Energy bounds for the spin-1 XXZ chain with correlated random bonds

An infinite chain has spins Sₙ of length 1 (ħ = 1). A bond of type A adds SˣₙSˣₙ₊₁ + SʸₙSʸₙ₊₁ + 0.5 SᶻₙSᶻₙ₊₁ to H, and one of type B adds −2 (SˣₙSˣₙ₊₁ + SʸₙSʸₙ₊₁) − SᶻₙSᶻₙ₊₁. The letters form a Markov chain: A follows A with probability 3/4, and follows B with probability 1. Bound the ground-state energy per site, e.

Bounds are rounded outwards (lower ones down, upper ones up). Gaps and percentages come from the printed numbers.

A and B have frequencies 4/5 and 1/5. Share each term equally among the windows of three spins that hold it. H is the sum of the windows' operators, so e is at least the mean of their lowest levels.

bonds | frequency | operator | lowest level
AA | 3/5 | 0.5 (Sˣ₁Sˣ₂ + Sʸ₁Sʸ₂) + 0.25 Sᶻ₁Sᶻ₂ + 0.5 (Sˣ₂Sˣ₃ + Sʸ₂Sʸ₃) + 0.25 Sᶻ₂Sᶻ₃ | −(1 + √97)/8 ≈ −1.3561
AB | 1/5 | 0.5 (Sˣ₁Sˣ₂ + Sʸ₁Sʸ₂) + 0.25 Sᶻ₁Sᶻ₂ − (Sˣ₂Sˣ₃ + Sʸ₂Sʸ₃) − 0.5 Sᶻ₂Sᶻ₃ | −1.7834
BA | 1/5 | −(Sˣ₁Sˣ₂ + Sʸ₁Sʸ₂) − 0.5 Sᶻ₁Sᶻ₂ + 0.5 (Sˣ₂Sˣ₃ + Sʸ₂Sʸ₃) + 0.25 Sᶻ₂Sᶻ₃ | −1.7834

So e ≥ −1.5271.

On four spins equal shares give −1.4939. Shares may depend on the word, if they still add up along the chain. These optimized and rounded ones do better:

bonds | frequency | operator | lowest level
AAA | 9/20 | 0.2 (Sˣ₁Sˣ₂ + Sʸ₁Sʸ₂) + 0.2 Sᶻ₁Sᶻ₂ + 0.6 (Sˣ₂Sˣ₃ + Sʸ₂Sʸ₃) + 0.1 Sᶻ₂Sᶻ₃ + 0.2 (Sˣ₃Sˣ₄ + Sʸ₃Sʸ₄) + 0.2 Sᶻ₃Sᶻ₄ | −1.3017
AAB | 3/20 | 0.2 (Sˣ₁Sˣ₂ + Sʸ₁Sʸ₂) + 0.2 Sᶻ₁Sᶻ₂ + 0.7 (Sˣ₂Sˣ₃ + Sʸ₂Sʸ₃) − 0.1 Sᶻ₂Sᶻ₃ − 0.2 (Sˣ₃Sˣ₄ + Sʸ₃Sʸ₄) − 0.1 Sᶻ₃Sᶻ₄ | −1.3006
ABA | 1/5 | 0.1 (Sˣ₁Sˣ₂ + Sʸ₁Sʸ₂) + 0.4 Sᶻ₁Sᶻ₂ − 1.6 (Sˣ₂Sˣ₃ + Sʸ₂Sʸ₃) − 0.8 Sᶻ₂Sᶻ₃ + 0.1 (Sˣ₃Sˣ₄ + Sʸ₃Sʸ₄) + 0.4 Sᶻ₃Sᶻ₄ | −2.1171
BAA | 3/20 | −0.2 (Sˣ₁Sˣ₂ + Sʸ₁Sʸ₂) − 0.1 Sᶻ₁Sᶻ₂ + 0.7 (Sˣ₂Sˣ₃ + Sʸ₂Sʸ₃) − 0.1 Sᶻ₂Sᶻ₃ + 0.2 (Sˣ₃Sˣ₄ + Sʸ₃Sʸ₄) + 0.2 Sᶻ₃Sᶻ₄ | −1.3006
BAB | 1/20 | −0.2 (Sˣ₁Sˣ₂ + Sʸ₁Sʸ₂) − 0.1 Sᶻ₁Sᶻ₂ + 0.8 (Sˣ₂Sˣ₃ + Sʸ₂Sʸ₃) − 0.3 Sᶻ₂Sᶻ₃ − 0.2 (Sˣ₃Sˣ₄ + Sʸ₃Sʸ₄) − 0.1 Sᶻ₃Sᶻ₄ | −1.3226

So e ≥ −1.4655.

From above, cut the chain into blocks in symmetrized ground states, so that cut bonds average to zero. For example, open blocks have ground energies −1.686 for A, −2.372 for B, −4.011 for AAA, −4.790 for AAB, −4.796 for ABA and −5.608 for BAB. Cuts chosen from left to right, each after seeing the bonds of the longest allowed block and the next bond, give e ≤ −0.911 for blocks of up to 2 spins, −1.146 for 4, −1.226 for 6 and −1.266 for 8.

In the optimized lower bounds below, each window may pass to the next any operator on their common spins, which can beat the shares printed above. A gap is the distance to −1.266, as a fraction of |e| ≈ 1.266.

spins | words | equal shares | gap | optimized | gap | time
3 | 3 | −1.5271 | 21% | −1.511 | 19% | 0.1 s
4 | 5 | −1.4939 | 18% | −1.461 | 15% | 0.6 s
5 | 8 | −1.461 | 15% | −1.431 | 13% | 7 s

Hence −1.431 ≤ e ≤ −1.266. The lower bound comes from the optimized windows of five spins in this table, by a separate certificate that is not printed. As an uncertified estimate, a matrix-product state on a typical sample of 1500 bonds has −1.385 per site, which suggests that roughly 72% of this gap is the upper bound's.